A two-dimensional donor in a magnetic field, with a flux line: moment bounds

In effective atomic units H = ½(p + A)² − 1/r in the continuum plane, with A_φ = 0.1r + 0.25/r and no spin. Enclose E, the lowest level that goes as e^(imφ) with m = −3 and vanishes at the origin.

Bounds are rounded outwards (lower ones down, upper ones up). Gaps and percentages come from the printed numbers.

The radial potential is 3.78125/r² − 1/r − 0.275 + 0.005r². Without the charge, the lowest radial function is g = r^(11/4) exp(−0.05r²), at 0.1. Write E = 0.1 − b. Then b > 0, and dropping the r² term gives b ≤ 571/1352.

The true radial function ψ is positive, so μⱼ = ∫rʲgψ dr are moments of a positive measure. Testing the equation against rʲg gives (b + 0.1j)μⱼ₊₁ = μⱼ + ½j(j + 11/2)μⱼ₋₁. From μ₀ = 1,
  μ₁ = 1/b
  μ₂ = (μ₁ + (13/4)μ₀)/(b + 0.1) = (20 + 65b)/[2b(1 + 10b)]
  μ₃ = (μ₂ + (15/2)μ₁)/(b + 0.2) = (175 + 1075b)/[2b(1 + 10b)(1 + 5b)]
  μ₄ = (μ₃ + (51/4)μ₂)/(b + 0.3) = (8600 + 63575b + 82875b²)/[4b(1 + 10b)(1 + 5b)(3 + 10b)]
  μ₅ = (μ₄ + 19μ₃)/(b + 0.4) = (142750 + 1263125b + 2456875b²)/[4b(1 + 10b)(1 + 5b)(3 + 10b)(2 + 5b)]
  μ₆ = (μ₅ + (105/4)μ₄)/(b + 0.5) = (2377000 + 22918250b + 60608125b² + 43509375b³)/[8b(1 + 10b)(1 + 5b)(3 + 10b)(2 + 5b)(1 + 2b)]

So every Hankel determinant of the moments is positive. Each is cleared of positive factors here, and solved within the interval left so far.
  μ₀μ₂ − μ₁²: −2 + 65b² > 0, so b ≥ 0.17541.
  μ₁μ₃ − μ₂²: −2 + 42b + 171b² − 845b³ > 0, so b ≤ 0.33095.
  3×3, from μ₀ to μ₄: 8 + 416b − 910b² − 42765b³ − 59125b⁴ + 846125b⁵ + 2006875b⁶ > 0, so b ≥ 0.19471.
  3×3, from μ₁ to μ₅: −428 − 16852b + 123038b² + 3669175b³ + 13352200b⁴ − 57556750b⁵ − 398351250b⁶ − 566678125b⁷ > 0, so b ≤ 0.20114.
  4×4, from μ₀ to μ₆: 1744 + 136992b + 3488248b² + 55502520b³ + 441745880b⁴ + 45683280b⁵ − 23681028175b⁶ − 138361533250b⁷ − 70716473125b⁸ + 2027054662500b⁹ + 8148094359375b¹⁰ + 12869421093750b¹¹ + 7484389453125b¹² > 0, so b ≥ 0.19682.

To illustrate, take b a little off the final result. At b = 0.195, μ₁ to μ₆ are 5.128205, 28.40070, 169.2715, 1073.496, 7209.502 and 50919.08, and the matrix from μ₀ has pivots 1.00, 2.10, 1.35 and −4200. At b = 0.199, μ₁ to μ₇ are 5.0251256, 27.676005, 163.82067, 1035.4504, 6924.9468, 48791.873 and 360078.27, and the matrix from μ₁ has pivots 5.03, 11.4, 27.1 and −5000. So both are excluded.

Exact root isolation continues this, with abs(b) taken at the last upper bound:
last moment | degree in b | b ≥ | b ≤ | gap/abs(b) | seconds
μ₂ | 2 | 0.17 | 0.43 | 1.3 | <0.001
μ₃ | 3 | 0.17 | 0.34 | 0.86 | 0.001
μ₄ | 6 | 0.19 | 0.34 | 0.76 | 0.003
μ₅ | 7 | 0.1947 | 0.2012 | 0.033 | 0.003
μ₆ | 12 | 0.1968 | 0.2012 | 0.022 | 0.006
μ₇ | 14 | 0.19682 | 0.19726 | 0.0022 | 0.008
μ₈ | 20 | 0.19701 | 0.19726 | 0.0013 | 0.02
μ₉ | 22 | 0.197013 | 0.197046 | 1.7e-4 | 0.02
μ₁₀ | 30 | 0.197029 | 0.197046 | 8.6e-5 | 0.04
μ₁₁ | 33 | 0.1970294 | 0.1970318 | 1.2e-5 | 0.05
μ₁₂ | 42 | 0.1970307 | 0.1970318 | 5.6e-6 | 0.1
μ₁₃ | 45 | 0.19703071 | 0.19703089 | 9.1e-7 | 0.1
So −0.09703089 ≤ E ≤ −0.09703071. First-order theory gives b ≈ √0.1·Γ(13/4)/Γ(15/4) ≈ 0.1823, which understates the binding by 7.5%.